Certifying the spin gap of a C₁₁H₁₁ anion with one heptagon in the Hubbard model

The neutral parent is C₁₁H₁₁, with the SMILES [CH2]C(=C)C1=CC(=C)C=CC=C1. Its 11 carbons, numbered in that order, have one π orbital each, and the 11 bonds are 1–2–3, 4–5–6–7, 8–9–10–11, 2–4, 4–11 and 6–8. The Hamiltonian is H = −t Σ hᵢⱼ + U Σ nᵢ↑nᵢ↓, where hᵢⱼ = Σσ (c†ᵢσ cⱼσ + h.c.) hops along a bond. Here t = 1 and U = 6, so energies are in units of t.

For 12 π electrons in this finite lattice model, E(S) is the lowest energy with total spin S. Which spin lies lowest, and by how much?

Bounds are rounded outwards (lower ones down, upper ones up). Gaps and ratios come from the rounded numbers.

The Hückel levels are −2.2273, −1.7452, −1.4142, −1, −0.2109, 0, 0.4306, 0.6884, 1.4142, 1.9101 and 2.1544, so 12 free electrons close a shell below a gap of 0.4306. Atom by atom, the frontier orbitals are (0.71, 0, −0.71, 0, 0, 0, 0, 0, 0, 0, 0) at 0 and (0.14, −0.06, 0.14, −0.26, 0.54, 0.02, −0.05, −0.50, 0.19, 0.42, −0.37) at 0.4306. The table has the first four of the six possible spins.

S | multiplets | free electrons | E(S) ≤ (Lanczos vector)
0 | 60,984 | −13.20 | 0.1584
1 | 98,010 | −12.76 | 0.1392
2 | 45,375 | −11.87 | 0.3536
3 | 8,470 | −9.45 | 1.2881

The trial states suggest Δ = E(0) − E(1) ≈ 0.0192, but a positive lower bound on Δ needs a lower bound on E(0) above 0.1392. We minimize ⟨H⟩ over moments for which ⟨A†B⟩ is a positive semidefinite matrix, and verify the dual solution in interval arithmetic. The sector enters as ⟨A†Z⟩ = 0 for Z = Σnᵢ − 12 and the total Sᶻ − S and S⁺, which annihilate a multiplet's top state. Moments are averaged over the symmetry (1↔3). Rung 0 draws A and B from 1, cᵢσ, nᵢ, nᵢ↑nᵢ↓, cᵢ↑cᵢ↓ and the spins Sᵢ, and each later rung adds a family, all together with adjoints, spin-rotated images and i ↔ j.

rung | added | moments | seconds | E(0) ≥ | E(1) ≥ | Δ ≥ | Δ ≤
0 | – | 341 and 625 | 0.9 | −7.1225 | −6.7640 | −7.2617 | 6.9224
1 | nᵢ↓cᵢ↑ on the 11 atoms | 478 and 899 | 1.2 | −1.5602 | −1.4252 | −1.6994 | 1.5836
2 | Sᶻᵢcⱼ↑ + S⁻ᵢcⱼ↓ on the 11 bonds | 973 and 1926 | 7.4 | −0.7501 | −0.6585 | −0.8893 | 0.8169
3 | Sᶻᵢcₖ↑ + S⁻ᵢcₖ↓ on the 14 pairs i, k two bonds apart | 2016 and 4229 | 48 | −0.5103 | −0.4667 | −0.6495 | 0.6251
4 | Sᵢ×Sⱼ on the 11 bonds | 2062 and 4377 | 55 | −0.5103 | −0.4665 | −0.6495 | 0.6249

No rung proves Δ > 0: the last leaves 0.6687 between the bounds on E(0), which is 35 times the expected gap. The differences of each rung's two lower bounds, −0.1350, −0.0916, −0.0436 and −0.0438 from rung 1 on, are only estimates, and rungs 1, 2, 3 and 4 have the sign opposite to the trial states'.

Fixing Sᶻ = 0 alone could never prove this order, since the triplet has such a component too. At rung 2 the bound with no condition on the spin is −0.7548, against −0.7501 for S = 0.

Some uncertified moments at rung 4, beside the symmetry-averaged trial states', are:

moment | S = 0, optimum | S = 0, trial | S = 1, optimum | S = 1, trial
⟨Sᶻ₁⟩ | 0.000 | 0.000 | 0.272 | 0.331
⟨Sᶻ₂⟩ | 0.000 | 0.000 | −0.061 | −0.117
⟨Sᶻ₄⟩ | 0.000 | 0.000 | 0.022 | 0.031
⟨Sᶻ₅⟩ | 0.000 | 0.000 | 0.129 | 0.215
⟨Sᶻ₆⟩ | 0.000 | 0.000 | −0.029 | −0.038
⟨Sᶻ₇⟩ | 0.000 | 0.000 | 0.187 | 0.022
⟨Sᶻ₈⟩ | 0.000 | 0.000 | 0.092 | 0.174
⟨Sᶻ₉⟩ | 0.000 | 0.000 | 0.019 | −0.070
⟨h₁₂⟩ | 0.835 | 0.803 | 0.815 | 0.796
⟨h₂₄⟩ | 0.727 | 0.597 | 0.748 | 0.665
⟨h₄₅⟩ | 0.865 | 0.805 | 0.844 | 0.833
⟨h₄,₁₁⟩ | 0.810 | 0.908 | 0.812 | 0.849
⟨h₅₆⟩ | 0.770 | 0.657 | 0.782 | 0.726
⟨h₆₇⟩ | 0.894 | 0.965 | 0.857 | 0.944
⟨h₆₈⟩ | 0.758 | 0.642 | 0.773 | 0.613
⟨h₈₉⟩ | 0.938 | 0.895 | 0.925 | 0.917
electrons per orbital at −0.2109 | 1.414 | 1.550 | 1.371 | 1.519
electrons per orbital at 0.0000 | 1.066 | 1.000 | 1.038 | 1.000
electrons per orbital at 0.4306 | 0.832 | 1.049 | 0.864 | 1.026
electrons per orbital at 0.6884 | 0.630 | 0.550 | 0.667 | 0.595

For other values of U the first rungs give these lower bounds on Δ.

U | E(1) ≤ | E(0) ≤ | difference | rung 1 | rung 2
1 | −9.840 | −10.015 | −0.175 | −0.473 | −0.290
2 | −7.292 | −7.275 | 0.017 | −0.833 | −0.423
4 | −3.141 | −3.126 | 0.015 | −1.408 | −0.727
8 | 2.932 | 2.955 | 0.023 | −1.832 | −0.954
16 | 12.301 | 12.322 | 0.021 | −1.933 | −0.969